Ranking eight arrangements of Li₂H⁵⁺ at R = 1 bohr

Two electrons (three for doublets and quartets) move in the continuum around fixed charges Z = 3, 3 and 1. In atomic units Ĥ is the sum of h = −∇²/2 − ΣZ/r for each electron and the Coulomb energies among the electrons and among the centres. With R = 1, the shapes are:
(a) Li(1), H and Li(2) lie on a line in that order, with spacing R (D∞h)
(b) Li(1), Li(2) and H lie on a line in that order, with spacing R (C∞v)
(c) H, Li(1) and Li(2) lie on a line in that order, with spacings R and 3R/2 (C∞v)
(d) Li(1), H and Li(2) lie on a line in that order, with spacings R and 3R/2 (C∞v)
(e) Li(1), Li(2) and H lie on a line in that order, with spacings R and 3R/2 (C∞v)
(f) H, Li(1) and Li(2) lie on a line in that order, with spacings R and 2R (C∞v)
(g) Li(1), H and Li(2) lie on a line in that order, with spacings R and 2R (C∞v)
(h) Li(1), Li(2) and H lie on a line in that order, with spacings R and 2R (C∞v)
How are their lowest singlets, triplets, doublets and quartets ordered?

Bounds are rounded outwards (lower ones down, upper ones up). Widths come from the printed bounds.

Each shape's own Coulomb energy, and certified bounds on its lowest one-electron levels, are:

shape | centres' energy | lower bounds on the levels of h
(a) | 2·3/1 + 9/2 = 10.5 | 1σg −7.253, 1σu −6.914, 2σg −4.212
(b) | 3/1 + 9/1 + 3/2 = 13.5 | 1σ −8.948, 2σ −7.087, 1π −4.101
(c) | 3/1 + 9/1.5 + 3/2.5 = 10.2 | 1σ −7.595, 2σ −6.792, 3σ −3.696
(d) | 3/1 + 3/1.5 + 9/2.5 = 8.6 | 1σ −6.770, 2σ −6.391, 3σ −4.056
(e) | 9/1 + 3/1.5 + 3/2.5 = 12.2 | 1σ −8.731, 2σ −6.863, 1π −3.961
(f) | 3/1 + 9/2 + 3/3 = 8.5 | 1σ −7.011, 2σ −6.342, 3σ −3.569
(g) | 3/1 + 3/2 + 9/3 = 7.5 | 1σ −6.551, 2σ −6.012, 3σ −3.775
(h) | 9/1 + 3/2 + 3/3 = 11.5 | 1σ −8.615, 2σ −6.740, 1π −3.871

The electrons' repulsion is positive, so filling those levels gives a lower bound, called bare. Bazley's bound restores part of the repulsion, by the Cauchy–Schwarz inequality 1/r₁₂ ≥ (Q r₁₂ Q)⁻¹ on a set Q of orbital pairs. Correlated Gaussians give the upper bound. If that lies below Bazley's bound ρ on the next level of the same symmetry (or a later one, if several are treated together), their residual, weighted by the inverse kinetic energy, gives a third lower bound (Temple and Lehmann). The lowest singlet has no node and so is totally symmetric, while for other spins the lower bounds are taken over every symmetry and Gaussians are tried in the likeliest. The leading configurations' weights are uncertified. Energies below include the centres' own, unrounded. Each enclosure's width is divided by the difference between the table's highest and lowest upper bounds, and braces group overlapping enclosures.

singlet | lowest found | bare | Bazley | best enclosure | width
(a) | ¹Σg⁺ (1σg)² 75% | −4.006 | −3.212 | [−3.1969635, −3.1969495] | 0.00077%
(b) | ¹Σ⁺ (1σ)² 97% | −4.396 | −2.988 | [−2.9028864, −2.9028327] | 0.0030%
(c) | ¹Σ⁺ (1σ)² 70% | −4.990 | −3.818 | [−3.780018, −3.779850] | 0.0093%
(d) | ¹Σ⁺ 1σ 2σ 90% | −4.940 | −4.146 | [−4.1413183, −4.1412218] | 0.0053%
(e) | ¹Σ⁺ (1σ)² 97% | −5.262 | −3.858 | [−3.7747529, −3.7747153] | 0.0021%
(f) | ¹Σ⁺ 1σ 2σ 85% | −5.522 | −4.388 | [−4.377136, −4.376977] | 0.0088%
(g) | ¹Σ⁺ 1σ 2σ over 99% | −5.602 | −4.717 | [−4.7114481, −4.7113920] | 0.0031%
(h) | ¹Σ⁺ (1σ)² 97% | −5.730 | −4.326 | [−4.2463609, −4.2463277] | 0.0018%

So (g) < (f) < (h) < (d) < (c) < (e) < (a) < (b), with (g) the lowest of these by at least 0.3342560. Of 28 comparisons with the upper bounds, the bare bounds settle 5, Bazley's 27 and the best 28. Without the centres' energy the order is (b) < (e) < (h) < (c) < (a) < (f) < (d) < (g).

triplet | lowest found | bare | Bazley | best enclosure | width
(a) | ³Σu⁺ 1σg 1σu over 99% | −3.667 | −3.114 | [−3.1064187, −3.1064006] | 0.00058%
(b) | ³Σ⁺ 1σ 2σ over 99% | −2.535 | −1.609 | [−1.5861986, −1.5861532] | 0.0015%
(c) | ³Σ⁺ 1σ 2σ over 99% | −4.187 | −3.514 | [−3.5039263, −3.5039046] | 0.00069%
(d) | ³Σ⁺ 1σ 2σ over 99% | −4.561 | −4.134 | [−4.1311187, −4.1311035] | 0.00049%
(e) | ³Σ⁺ 1σ 2σ over 99% | −3.394 | −2.460 | [−2.4335374, −2.4335101] | 0.00087%
(f) | ³Σ⁺ 1σ 2σ over 99% | −4.853 | −4.349 | [−4.3440692, −4.3440555] | 0.00044%
(g) | ³Σ⁺ 1σ 2σ over 99% | −5.063 | −4.716 | [−4.71054122, −4.71053125] | 0.00032%
(h) | ³Σ⁺ 1σ 2σ over 99% | −3.855 | −2.918 | [−2.8942988, −2.8942753] | 0.00075%

So (g) < (f) < (d) < (c) < (a) < (h) < (e) < (b), with (g) the lowest of these by at least 0.36646205. Of 28 comparisons with the upper bounds, the bare bounds settle 19, Bazley's 28 and the best 28. Without the centres' energy the order is (b) < (e) < (h) < (c) < (a) < (f) < (d) < (g).

doublet | lowest found | bare | Bazley | best enclosure | width
(a) | ²Σu⁺ | −10.920 | −8.275 | [−8.12970, −8.12837] | 0.12%
(c) | ²Σ⁺ | −11.782 | −8.807 | [−8.6828, −8.6616] | 2.0%
(e) | ²Σ⁺ | −12.125 | −8.479 | [−8.2925, −8.2796] | 1.2%
(g) | ²Σ⁺ | −11.614 | −9.354 | [−9.21805, −9.20979] | 0.76%

No doublet was sought for (b), (d), (f) or (h). For the others (g) < (c) < (e) < (a), with (g) the lowest of these by at least 0.52699. Of 6 comparisons with the upper bounds, the bare bounds settle 0, Bazley's 6 and the best 6. Without the centres' energy the order is (e) < (c) < (a) < (g).

quartet | lowest found | bare | Bazley | best enclosure | width
(a) | ⁴Σu⁺ | −7.879 | −5.776 | [−5.72271, −5.71821] | 0.19%
(c) | ⁴Σ⁺ | −7.883 | −5.886 | [−5.886, −5.8572] | 1.2%
(e) | ⁴Σ⁺ | −7.355 | −4.866 | [−4.8494, −4.8214] | 1.2%
(g) | ⁴Σ⁺ | −8.838 | −7.245 | [−7.2296, −7.2190] | 0.44%

No quartet was sought for (b), (d), (f) or (h). For the others (g) < (c) < (a) < (e), with (g) the lowest of these by at least 1.3330. Of 6 comparisons with the upper bounds, the bare bounds settle 0, Bazley's 6 and the best 6. Without the centres' energy the order is (e) < (a) < (c) < (g).